A ladder of bounds on the lowest ¹A₁, ³B₂ and ¹B₂ levels of Li₂He⁶⁺ (isosceles triangle with apex angle 120°, R = 1.5 bohr)

Two electrons move in the continuum around fixed nuclei: Li(1) and Li(2) are each a distance R from He, at an angle of 120°, where R = 1.5. In atomic units Ĥ = h₁ + h₂ + 1/r₁₂, with h = −∇²/2 − 3/r_Li(1) − 2/r_He − 3/r_Li(2). Energies omit the nuclear repulsion, 2·6/1.5 + 9/2.598 ≈ 11.464. The point group is C2v, with Li(1) at (0, 1.30, −0.19), He at (0, 0, 0.56) and Li(2) at (0, −1.30, −0.19). In each of the sectors ¹A₁ (totally symmetric), ³B₂ (transforming like y) and ¹B₂, the levels are E₀ ≤ E₁ ≤ …, with each multiplet counted once. Enclose E₀.

Bounds are rounded outwards (lower ones and ρ down, upper ones up). Percentage gaps come from the printed numbers.

The simplest bound unites the centres. With the hydrogen-like g_A = −∇²/2 − 8/r_A, h = (3/8)g_Li(1) + (1/4)g_He + (3/8)g_Li(2), so dropping the repulsion and filling each g's shells gives at least −64 for singlets (1s²) and −40 for triplets (1s 2s). The states of h below −2.01 are counted by the eigenvalues above 1 of its Birman–Schwinger kernel. Expanding that in 1518 Sturmians, with a bound on the rest, shows that eigenvalue number 18 is at most 0.968, so there are only 17: 8×a₁ + 4×b₂ + 4×b₁ + a₂. Gaussian orbitals |i⟩ approximate those, and 3×b₂ + 4×a₁ + a₂ + 2×b₁ more allow for correlation. Bounds on their residuals prove h ≥ Σ eᵢ|i⟩⟨i| − 2.01(1 − P), where P projects on all 27. These are the main ones used below, with their radius about the centre of charge, their mean inverse distance from each kind of centre (which shows where they sit) and their e:

orbital | √⟨r²⟩ | ⟨1/r_Li(1)⟩ | ⟨1/r_He⟩ | e
1a₁ | 1.30 | 1.54 | 0.86 | −7.148
1b₂ | 1.38 | 1.70 | 0.69 | −7.004
2a₁ | 1.02 | 0.89 | 2.03 | −5.657
3a₁ | 1.41 | 0.70 | 0.79 | −3.806
2b₂ | 1.6 | 0.73 | 0.84 | −3.339

¹A₁ has 12·13/2 (a₁⊗a₁) + 7·8/2 (b₂⊗b₂) + 6·7/2 (b₁⊗b₁) + 2·3/2 (a₂⊗a₂) = 130 configurations. ³B₂ has 12·7 (a₁⊗b₂) + 6·2 (b₁⊗a₂) = 96 configurations. ¹B₂ has 12·7 (a₁⊗b₂) + 6·2 (b₁⊗a₂) = 96 configurations. Without repulsion a configuration has its bare energy, the sum of its e. A state with an electron outside P is only known to lie above −7.148 − 2.01 = −9.158, a ceiling on every bound from these orbitals. Bazley's projection restores part of the repulsion: by Cauchy–Schwarz, 1/r₁₂ is at least the operator that is (Q r₁₂ Q)⁻¹ on a set Q of configurations and 0 elsewhere, so that replacement lowers every level.

Alone in Q, a configuration is lifted by 1/⟨r₁₂⟩, which is less than its true ⟨1/r₁₂⟩, while the others stay at their bare energies. The lowest few are:

sector | configuration | bare | ⟨r₁₂⟩ | bare + 1/⟨r₁₂⟩ | ⟨1/r₁₂⟩
¹A₁ | (1a₁)² | −7.148 − 7.148 = −14.296 | 1.600 | −13.67 | 1.05
¹A₁ | (1b₂)² | −7.004 − 7.004 = −14.008 | 1.652 | −13.40 | 1.15
¹A₁ | 1a₁ 2a₁ | −7.148 − 5.657 = −12.805 | 1.462 | −12.12 | 1.01
¹A₁ | (2a₁)² | −5.657 − 5.657 = −11.314 | 1.178 | −10.47 | 1.24
³B₂ | 1a₁ 1b₂ | −7.148 − 7.004 = −14.152 | 2.456 | −13.74 | 0.433
³B₂ | 1b₂ 2a₁ | −7.004 − 5.657 = −12.661 | 1.760 | −12.09 | 0.655
³B₂ | 1b₂ 3a₁ | −7.004 − 3.806 = −10.810 | 1.836 | −10.27 | 0.648
³B₂ | 1a₁ 2b₂ | −7.148 − 3.339 = −10.487 | 1.940 | −9.97 | 0.641
¹B₂ | 1a₁ 1b₂ | −7.148 − 7.004 = −14.152 | 0.8071 | −12.91 | 1.74
¹B₂ | 1b₂ 2a₁ | −7.004 − 5.657 = −12.661 | 1.509 | −12.00 | 0.898
¹B₂ | 1b₂ 3a₁ | −7.004 − 3.806 = −10.810 | 1.783 | −10.25 | 0.721
¹B₂ | 1a₁ 2b₂ | −7.148 − 3.339 = −10.487 | 1.895 | −9.96 | 0.762

With Q made of all configurations of the lowest orbitals (11 s in all), each sector's first two levels are bounded as follows:

orbitals | size of Q in ¹A₁ | E₀ ≥ | E₁ ≥ | size of Q in ³B₂ | E₀ ≥ | E₁ ≥ | size of Q in ¹B₂ | E₀ ≥ | E₁ ≥
1 | 1 | −14.008 | −13.671 | 0 | −14.152 | −12.661 | 0 | −14.152 | −12.661
2 | 2 | −13.764 | −12.885 | 1 | −13.745 | −12.661 | 1 | −12.913 | −12.661
3 | 4 | −13.759 | −12.861 | 2 | −13.737 | −12.072 | 2 | −12.893 | −11.894
4 | 7 | −13.756 | −12.856 | 3 | −13.735 | −12.071 | 3 | −12.891 | −11.890
6 | 10 | −13.756 | −12.852 | 6 | −13.734 | −12.058 | 6 | −12.887 | −11.869
9 | 18 | −13.753 | −12.834 | 13 | −13.731 | −12.045 | 13 | −12.866 | −11.863
13 | 35 | −13.752 | −12.821 | 26 | −13.731 | −12.041 | 26 | −12.852 | −11.840
17 | 57 | −13.751 | −12.817 | 36 | −13.730 | −12.040 | 36 | −12.848 | −11.836
22 | 89 | −13.748 | −12.791 | 68 | −13.727 | −12.028 | 68 | −12.823 | −11.815
27 | 130 | −13.747 | −12.744 | 96 | −13.727 | −12.024 | 96 | −12.773 | −11.777

For a normalized ψ of K symmetrized correlated Gaussians, λ = ⟨Ĥ⟩ is an upper bound and r = (Ĥ − λ)ψ is the residual. If λ < ρ ≤ E₁, then (Ĥ − E₀)(Ĥ − ρ) ≥ 0, which gives Temple's E₀ ≥ λ − ‖r‖²/(ρ − λ). Even with half its kinetic energy, h is certified to stay above −14. So with T the electrons' kinetic energy and any s > 0, Ĥ + c ≥ (T + s)/2 for c = 28 + s/2. Dividing the product by Ĥ + c discounts the residual's short wavelengths, and gives the weighted bound E₀ ≥ λ − μ(ρ + c)/(ρ − λ) for a certified μ ≥ 2⟨r|(T + s)⁻¹|r⟩. Both norms are rounded up far enough to cover the rounding of λ.

¹A₁ has ρ = −12.744, s = 5 and c = 30.5:

K | λ | ‖r‖² | μ | Temple's bound | weighted bound | seconds
4 | −13.630 | 29.2 | 0.146 | −46.6 | −16.556 | 0.1
8 | −13.710 | 18.3 | 0.0448 | −32.7 | −14.534 | 0.2
16 | −13.729 | 8.53 | 0.0115 | −22.39 | −13.937 | 0.4
32 | −13.7344 | 4.03 | 0.00166 | −17.81 | −13.7642 | 1.1
64 | −13.73511 | 1.64 | 0.000185 | −15.39 | −13.73843 | 3.2
128 | −13.735188 | 0.745 | 1.70×10⁻⁵ | −14.487 | −13.735493 | 9.6
256 | −13.7351936 | 0.325 | 2.64×10⁻⁶ | −14.064 | −13.7352409 | 35

In the last row ρ − λ = 0.9911936, so the weighted bound subtracts 2.64×10⁻⁶·17.756/0.9911936 ≤ 0.0000473.

³B₂ has ρ = −12.024, s = 5 and c = 30.5:

K | λ | ‖r‖² | μ | Temple's bound | weighted bound | seconds
4 | −13.627 | 29.2 | 0.138 | −31.9 | −15.218 | 0.06
8 | −13.697 | 14.3 | 0.0369 | −22.25 | −14.105 | 0.1
16 | −13.7140 | 6.59 | 0.00627 | −17.62 | −13.7826 | 0.3
32 | −13.71644 | 3.38 | 0.000779 | −15.72 | −13.72495 | 0.8
64 | −13.716748 | 1.36 | 6.76×10⁻⁵ | −14.521 | −13.717486 | 2.7
128 | −13.7167717 | 0.725 | 8.10×10⁻⁶ | −14.146 | −13.7168602 | 9.0
256 | −13.7167740 | 0.311 | 1.71×10⁻⁶ | −13.901 | −13.7167927 | 33

In the last row ρ − λ = 1.6927740, so the weighted bound subtracts 1.71×10⁻⁶·18.476/1.6927740 ≤ 0.0000187.

¹B₂ has ρ = −11.777, s = 5 and c = 30.5:

K | λ | ‖r‖² | μ | Temple's bound | weighted bound | seconds
4 | −12.473 | 27.0 | 0.323 | −51.3 | −21.162 | 0.07
8 | −12.621 | 19.6 | 0.107 | −35.9 | −14.995 | 0.1
16 | −12.661 | 10.4 | 0.0234 | −24.5 | −13.157 | 0.3
32 | −12.6711 | 5.49 | 0.00388 | −18.82 | −12.7524 | 0.8
64 | −12.67255 | 2.07 | 0.000446 | −14.99 | −12.68188 | 2.5
128 | −12.672714 | 0.713 | 4.32×10⁻⁵ | −13.469 | −12.673618 | 8.3
256 | −12.672729 | 0.392 | 5.79×10⁻⁶ | −13.111 | −12.672851 | 33

In the last row ρ − λ = 0.895729, so the weighted bound subtracts 5.79×10⁻⁶·18.723/0.895729 ≤ 0.000122.

Here are the lower bounds together. In brackets is each one's gap to the best upper bound, relative to the ionization energy (the ion's ground energy, from a separate trial function, less this level's upper bound: −7.144 + 13.735 = 6.591 for ¹A₁, −7.144 + 13.716 = 6.572 for ³B₂, −7.144 + 12.672 = 5.528 for ¹B₂).

method | ¹A₁ | ³B₂ | ¹B₂
united centres | −64 (763%) | −40 (400%) | −64 (928%)
bare | −14.296 (8.5%) | −14.152 (6.6%) | −14.152 (27%)
Bazley, one configuration | −14.008 (4.1%) | −13.745 (0.43%) | −12.913 (4.3%)
Bazley, 27 orbitals | −13.747 (0.18%) | −13.727 (0.16%) | −12.773 (1.8%)
Temple | −14.064 (5.0%) | −13.901 (2.8%) | −13.111 (7.9%)
weighted | −13.7352409 (0.00072%) | −13.7167927 (0.00028%) | −12.672851 (0.0022%)
E₀ ∈ | [−13.7352409, −13.7351936] | [−13.7167927, −13.7167740] | [−12.672851, −12.672729]

³B₂ − ¹A₁ is in [0.0184009, 0.0184669], and the first row whose bound on ³B₂ proves that order is "Bazley, 27 orbitals". ¹B₂ − ¹A₁ is in [1.0623426, 1.0625119], and the first row whose bound on ¹B₂ proves that order is "Bazley, one configuration". Adding at least 11.464 for the centres puts ¹A₁ above −2.272, at least 6.728 above separated ground-state Li²⁺ + Li²⁺ + He²⁺ (−9/2 − 9/2 = −9). Adding at least 11.464 for the centres puts ³B₂ above −2.253, at least 6.747 above separated ground-state Li²⁺ + Li²⁺ + He²⁺. The lowest triplet is ³B₂, as the same methods give ³A₁ ≥ −12.150, ³B₁ ≥ −10.337 and ³A₂ ≥ −10.207. The last trial functions have these means, which are not bounds (Σ runs over the electrons, and equivalent centres are averaged):

state | kinetic energy | r₁₂ | 1/r₁₂ | Σ1/r_Li(1) | Σ1/r_He
¹A₁ | 8.375 | 2.46 | 0.441 | 3.245 | 1.540
³B₂ | 8.582 | 2.51 | 0.421 | 3.287 | 1.498
¹B₂ | 6.724 | 1.17 | 1.180 | 2.745 | 2.052